The curvature of the energy in N for the Bose–Hubbard model on a star with five arms

The bonds ⟨ij⟩ are 1–2, 1–3, 1–4, 1–5, 1–6. N bosons have H = −Σ t(bᵢ†bⱼ + bⱼ†bᵢ) + Σ U nᵢ(nᵢ − 1)/2. With E(N) the lowest eigenvalue, is G = E(N + 1) + E(N − 1) − 2E(N) positive?
  (a) N = 2; t = 1; U = 4
  (b) N = 2; t = 1; U = 20

Bounds are rounded outwards (lower ones down, upper ones up). Percentages come from the rounded numbers as printed.

(a) Take N = 1. Use the symmetric wavefunction ψ of the N positions, labelled by the sites' occupations. A hop from a site with n bosons then carries a factor n. No off-diagonal element is positive, so by Perron–Frobenius some ground state is nonnegative and has every symmetry. Up to the site permutations (2 3 4 5 6) and (2 3), the amplitudes (with their weights) are ψ₁ on 100000 (1), ψ₂ on 010000 (5). The weight w counts the configurations that share an amplitude, times N!/Π nᵢ!. H is symmetric for the squared norm Σ wψ², and ⟨H⟩ = Σ wψ(Hψ)/Σ wψ². On the amplitudes, H acts as
  (Hψ)₁ = −5ψ₂
  (Hψ)₂ = −ψ₁
For any positive ψ, the lowest level is a weighted average of the entry-by-entry ratios Hψ/ψ, as the overlap of ψ with that nonnegative ground state shows. So the least ratio is a lower bound (Barta), while ⟨H⟩ is an upper bound. ψ = (38, 17) gives Hψ = (−85, −38), with ratios of about −2.24, −2.24. The least gives E(1) ≥ −85/38 ≥ −2.2369, and ⟨H⟩ = (−3230 − 3230)/(1444 + 1445) = −6460/2889 ≤ −2.2360.

Take N = 2. The amplitudes (with their weights) are ψ₁ on 200000 (1), ψ₂ on 110000 (10), ψ₃ on 020000 (5), ψ₄ on 011000 (20). Now
  (Hψ)₁ = 4ψ₁ − 10ψ₂
  (Hψ)₂ = −ψ₁ − ψ₃ − 4ψ₄
  (Hψ)₃ = −2ψ₂ + 4ψ₃
  (Hψ)₄ = −2ψ₂
ψ = (34, 26, 7, 14) gives Hψ = (−124, −97, −24, −52), with ratios of about −3.65, −3.73, −3.43, −3.71. The least gives E(2) ≥ −97/26 ≥ −3.7308, and ⟨H⟩ = (−4216 − 25220 − 840 − 14560)/(1156 + 6760 + 245 + 3920) ≤ −3.7112.

Take N = 3. The amplitudes (with their weights) are ψ₁ on 300000 (1), ψ₂ on 210000 (15), ψ₃ on 120000 (15), ψ₄ on 111000 (60), ψ₅ on 030000 (5), ψ₆ on 021000 (60), ψ₇ on 011100 (60). Now
  (Hψ)₁ = 12ψ₁ − 15ψ₂
  (Hψ)₂ = −ψ₁ + 4ψ₂ − 2ψ₃ − 8ψ₄
  (Hψ)₃ = −2ψ₂ + 4ψ₃ − ψ₅ − 4ψ₆
  (Hψ)₄ = −2ψ₂ − 2ψ₆ − 3ψ₇
  (Hψ)₅ = −3ψ₃ + 12ψ₅
  (Hψ)₆ = −ψ₃ − 2ψ₄ + 4ψ₆
  (Hψ)₇ = −3ψ₄
ψ = (31, 34, 13, 30, 3, 9, 19) gives Hψ = (−138, −161, −55, −143, −3, −37, −90), with ratios of about −4.45, −4.74, −4.23, −4.77, −1, −4.11, −4.74. The least gives E(3) ≥ −143/30 ≥ −4.7667, and ⟨H⟩ = (−4278 − 82110 − 10725 − 257400 − 45 − 19980 − 102600)/(961 + 17340 + 2535 + 54000 + 45 + 4860 + 21660) ≤ −4.7054.

Hence G ≥ −4.7667 − 2.2369 − 2·(−3.7112) = 0.4188 and G ≤ −4.7054 − 2.236 − 2·(−3.7308) = 0.5202, a range of 21% of the uncertified numerical value 0.477. So G > 0, and at any chemical potential μ strictly between −1.4743 and −1.0555, E − μN is lower at N = 2 than at 1 or 3.

(b) Take N = 1. Up to the site permutations (2 3 4 5 6) and (2 3), the amplitudes (with their weights) are ψ₁ on 100000 (1), ψ₂ on 010000 (5). Now
  (Hψ)₁ = −5ψ₂
  (Hψ)₂ = −ψ₁
ψ = (38, 17) gives Hψ = (−85, −38), with ratios of about −2.24, −2.24. The least gives E(1) ≥ −85/38 ≥ −2.2369, and ⟨H⟩ = (−3230 − 3230)/(1444 + 1445) = −6460/2889 ≤ −2.2360.

Take N = 2. The amplitudes (with their weights) are ψ₁ on 200000 (1), ψ₂ on 110000 (10), ψ₃ on 020000 (5), ψ₄ on 011000 (20). Now
  (Hψ)₁ = 20ψ₁ − 10ψ₂
  (Hψ)₂ = −ψ₁ − ψ₃ − 4ψ₄
  (Hψ)₃ = −2ψ₂ + 20ψ₃
  (Hψ)₄ = −2ψ₂
ψ = (15, 34, 3, 22) gives Hψ = (−40, −106, −8, −68), with ratios of about −2.67, −3.12, −2.67, −3.09. The least gives E(2) ≥ −53/17 ≥ −3.1177, and ⟨H⟩ = (−600 − 36040 − 120 − 29920)/(225 + 11560 + 45 + 9680) = −6668/2151 ≤ −3.0999.

Take N = 3. The amplitudes (with their weights) are ψ₁ on 300000 (1), ψ₂ on 210000 (15), ψ₃ on 120000 (15), ψ₄ on 111000 (60), ψ₅ on 030000 (5), ψ₆ on 021000 (60), ψ₇ on 011100 (60). Now
  (Hψ)₁ = 60ψ₁ − 15ψ₂
  (Hψ)₂ = −ψ₁ + 20ψ₂ − 2ψ₃ − 8ψ₄
  (Hψ)₃ = −2ψ₂ + 20ψ₃ − ψ₅ − 4ψ₆
  (Hψ)₄ = −2ψ₂ − 2ψ₆ − 3ψ₇
  (Hψ)₅ = −3ψ₃ + 60ψ₅
  (Hψ)₆ = −ψ₃ − 2ψ₄ + 20ψ₆
  (Hψ)₇ = −3ψ₄
ψ = (2, 8, 2, 22, 1, 2, 19) gives Hψ = (0, −22, 15, −77, 54, −6, −66), with ratios of about 0, −2.75, 7.5, −3.5, 54, −3, −3.47. The least gives E(3) ≥ −7/2 = −3.5, and ⟨H⟩ = (−2640 + 450 − 101640 + 270 − 720 − 75240)/(4 + 960 + 60 + 29040 + 5 + 240 + 21660) = −3520/1019 ≤ −3.4543.

Hence G ≥ −3.5 − 2.2369 − 2·(−3.0999) = 0.4629 and G ≤ −3.4543 − 2.236 − 2·(−3.1177) = 0.5451, a range of 17% of the numerical value 0.497. So G > 0, and at any chemical potential μ strictly between −0.863 and −0.4001, E − μN is lower at N = 2 than at 1 or 3.